Contact forces on a line: energy bounds for ABCD with masses 3 : 1 : 1 : 1

Particles on a continuous line, at zero total momentum, have H = Σpᵢ²/2mᵢ − Σgᵢⱼ δ(xᵢ − xⱼ), with ħ = 1, masses m_A = 3, m_B = 1, m_C = 1 and m_D = 1, and couplings g_AB = 1, g_AC = 2, g_AD = 1, g_BC = −1, g_BD = 1 and g_CD = 0. Bound the bottom E of the spectrum of ABCD, and test its stability.

Bounds given as decimals are rounded outwards (lower ones down, upper ones up), and decimal values of ε down. Percentages come from the printed numbers.

Pairs. If the kinetic energy is shared out as Σaᵢⱼpᵢⱼ², with pᵢⱼ conjugate to xᵢ − xⱼ, each attractive pair contributes at least −g²/4a. With μ the reduced mass, the naive a = 1/(6μ) drops the pairs' overall motion, and Hall and Post's a = (mᵢ + mⱼ)/(2μΣm) does not. Their optimized version also mixes spectators' momenta into each pᵢⱼ (particles are numbered alphabetically). Percentages are gaps to the best upper bound, relative to its size.
The attractive pairs AB, AC, AD and BD get a = (2/9, 2/9, 2/9, 1/3) and E ≥ −9/8 − 9/2 − 9/8 − 3/4 = −15/2 (219%), or a = (4/9, 4/9, 4/9, 1/3) and E ≥ −9/16 − 9/4 − 9/16 − 3/4 = −33/8 (75%). With p₁₂ = (p₁ − p₂)/2 + (43/104)p₃ + (5/26)p₄, p₁₃ = (p₁ − p₃)/2 + (17/52)(p₂ + p₄), p₁₄ = (p₁ − p₄)/2 + (5/26)p₂ + (43/104)p₃ and p₂₄ = (p₂ − p₄)/2, the shares can be a = (0.4641, 0.6596, 0.4641, 0.5550), rounded down, and E ≥ −3.044 (29%).

Orderings. Cut space into the orderings of the particles, and split each contact's g into shares y and y′ for the two orderings that meet there. In one ordering, give the particles numbers u that step up by y from left to right. Completing the squares |∂ᵢΨ + 2mᵢuᵢΨ|², with Σmu shifted to 0, absorbs those shares and leaves the energy ε = −2[Σmu² − (Σmu)²/Σm], so E ≥ min ε. One choice is y = g/2. Another is Barta's, 2mᵢuᵢ = −∂ᵢ ln ψ for ψ = exp(−Σκᵢⱼ|xᵢ − xⱼ|) with κ = μg, and then ε is ψ's local energy. Mirror images are counted together.
Here κ = 3/4 (AB), 3/2 (AC), 3/4 (AD), −1/2 (BC), 1/2 (BD) and 0 (CD).
ordering | ε for y = g/2 | 2mu from ψ | its ε
ABCD | −5/12 | −3, 3/4, 1, 5/4 | −49/16
ABDC | −29/12 | −3, 3/4, 5/4, 1 | −49/16
ACBD | −29/12 | −3, 2, −1/4, 5/4 | −69/16
ACDB | −53/12 | −3, 2, 1/4, 3/4 | −61/16
ADBC | −5/3 | −3, 1/4, 7/4, 1 | −57/16
ADCB | −2/3 | −3, 1/4, 2, 3/4 | −61/16
BACD | −15/4 | −3/4, −3/2, 1, 5/4 | −31/16
BADC | −17/12 | −3/4, −3/2, 5/4, 1 | −31/16
BCAD | −8/3 | −3/4, −2, 3/2, 5/4 | −55/16
BDAC | −53/12 | −3/4, −1/4, 0, 1 | −13/16
CABD | −53/12 | −1, 0, −1/4, 5/4 | −21/16
CBAD | −1 | −1, −7/4, 3/2, 5/4 | −51/16
Halving is limited by ACDB, where u = (0, 1, 1, 3/2) and E ≥ −2[17/4 − (7/2)²/6] = −53/12 (88%). Barta's choice is limited by ACBD, and gives E ≥ −69/16 (83%).

Best shares. Maximizing min ε, with y + y′ ≥ g at each contact, is a convex problem, whose solution is rounded here. The last column compares its multipliers with the orderings' probabilities in the best one-term trial state, each rounded so that they add up to 1.
ordering | y | ε | probability
ABCD | 0.88, −0.07, 0.19 | −2.449 | 0.032 / 0.037
ABDC | 0.67, 0.4, −0.19 | −2.449 | 0.039 / 0.032
ACBD | 1.12, −0.93, 0.64 | −2.433 | 0.095 / 0.069
ACDB | 1.1, −0.57, 0.36 | −2.450 | 0.095 / 0.093
ADBC | 0.57, 0.6, −0.44 | −2.420 | 0.039 / 0.030
ADCB | 0.62, 0.57, −0.56 | −2.411 | 0.054 / 0.046
BACD | 0.12, 0.96, −0.09 | −2.412 | 0.103 / 0.113
BADC | 0.33, 0.79, 0.09 | −2.417 | 0.092 / 0.097
BCAD | −0.6, 1.04, 0.38 | −2.436 | 0.118 / 0.105
BDAC | 0.38, 0.21, 0.9 | −2.402 | 0.135 / 0.179
CABD | 0.88, 0.05, 0.62 | −2.444 | 0.119 / 0.133
CBAD | −0.4, 0.95, 0.43 | −2.399 | 0.079 / 0.066
So E ≥ −2.450, and with six decimals in y, E ≥ −2.425 (3.1%, 0.09 s).

Upper bounds. The state exp(−Σ c × gap between neighbours) is continuous if each rate c depends only on the two groups that the gap separates, and an ordering then has weight Π1/c, as does its mirror image.
Barta's ψ has c = 3 (A|BCD), 3/4 (B|ACD), 1 (C|ABD), 5/4 (D|ABC), 9/4 (AB|CD), 1 (AC|BD) and 11/4 (AD|BC), and the weighted mean of its ε gives E ≤ −2.173. Rates (2.7, 0.89, 1.4, 1.2, 2.4, 1.3, 2.6) give −2.307, and a sum of six such terms gives −2.352 (3.0 s).

Result. The same method bounds the fragments, whose energies are the break-up thresholds. For the whole cluster, −2.425 ≤ E ≤ −2.352. The thresholds obey E(ACD) ≥ −1.895, E(BD) + E(AC) ≥ −1.750, E(ABC) ≥ −1.579 and E(ABD) ≥ −1.335, and the rest are no lower than the last, so ABCD is stable by at least 0.45.